Temple and Schur bounds for Cr₄ as a triangle with a dangling site

All 4 sites are Cr³⁺ (s = 3/2). H = Σ J Sᵢ·Sⱼ over 4 bonds (model values, cm⁻¹):
J = 8 on 3–4
J = 6 on 1–2, 1–3, 2–3
Bound E(S), the lowest energy of total spin S, and find the ground state's spin.

Bounds are rounded outwards (lower ones down, upper ones up), and the squared elements w and the terms of Schur's sum are rounded up. Errors and differences come from the printed numbers.

With S(…) summing spins, H is H₀ = 6 S₁·S₂ + 6 S(1,2,4)·S₃ plus V = 2 S₃·S₄. If S(1,2) and S(1,2,4) have spins a and b, H₀ has Kambe's levels ε = 3 a(a+1) − 3 b(b+1) + 3 S(S+1) − 33.75. Also 2 S₃·S₄ ≥ −2×(3/2)×(3/2 + 1) = −7.5.

By Weyl, a sector's nth level is at least its nth ε − 7.5; ρ is this bound for n = 2. Its first Kambe state has ⟨H⟩ = η ≥ E, where each bond of V adds J × projection factors × the dot product of the groups it joins. V's squared elements w to other states follow from 6j symbols, and only nonzero ones are listed. Temple gives E ≥ η − Σw/(ρ − η) if η < ρ. The Schur complement gives E ≥ L if L < ρ and Σ w/(ε − 7.5 − L) ≤ η − L.

S = 1, 9 multiplets: (a, b) = (1, 5/2) at ε = −48, (0, 3/2) at −39, (2, 5/2) at −36, (1, 3/2) at −33, …
  η = −48 + 2×(3/5)×(−21/4) = −54.3, and ρ = −46.5.
  To (1, 3/2) at −33: w = 2²×27/50 = 2.16
  Temple: E ≥ −54.3 − 2.16/7.8 ≥ −54.577.
  Schur: L = −54.455 works, as 2.16/13.955 ≤ 0.1548 ≤ 0.155.

S = 0, 4 multiplets: (a, b) = (0, 3/2) at ε = −45, (1, 3/2) at −39, (2, 3/2) at −27, (3, 3/2) at −9.
  η = −45 + 2×(−15/4) = −52.5, and ρ = −46.5.
  Every w vanishes, so E = η.

S = 2, 11 multiplets: (a, b) = (2, 7/2) at ε = −45, (1, 5/2) at −36, (0, 3/2) at −27, (3, 7/2) at −27, …
  η = −45 + 2×(3/7)×(−27/4) = −711/14, between −50.7858 and −50.7857, and ρ = −43.5.
  To (2, 5/2) at −24: w = 2²×48/49 < 3.919
  Temple: E ≥ −50.7858 − 3.919/7.2857 ≥ −51.324.
  Schur: L = −50.987 works, as 3.919/19.487 ≤ 0.2012 ≤ 0.2012.

Diagonalization certifies −54.425722 ≤ E(1) ≤ −54.425721. Errors from that upper end, relative to η − E ≈ −54.3 + 54.425721 = 0.125721, with Schur and Ritz keeping the lowest Kambe states exactly:
  Weyl: ≥ −55.5 (854%)
  Temple: ≥ −54.577 (120%)
  1 to 3 states: ≥ −54.455 (23%), ≤ −54.3 (100%)
  5 states: ≥ −54.425722 (<0.01%), ≤ −54.425721 (<0.01%)
Second-order perturbation theory, −54.3 − 2.16/15 ≈ −54.444, is too low by 15% of η − E.

For other spins Weyl gives E(3) ≥ −43.5 from (3, 9/2), E(4) ≥ −19.5 from (3, 9/2), E(5) ≥ 10.5 from (3, 9/2), and no less for the rest. So S = 1 is lowest, by between −52.5 + 54.425721 = 1.925721 and −52.5 + 54.425722 = 1.925722 cm⁻¹.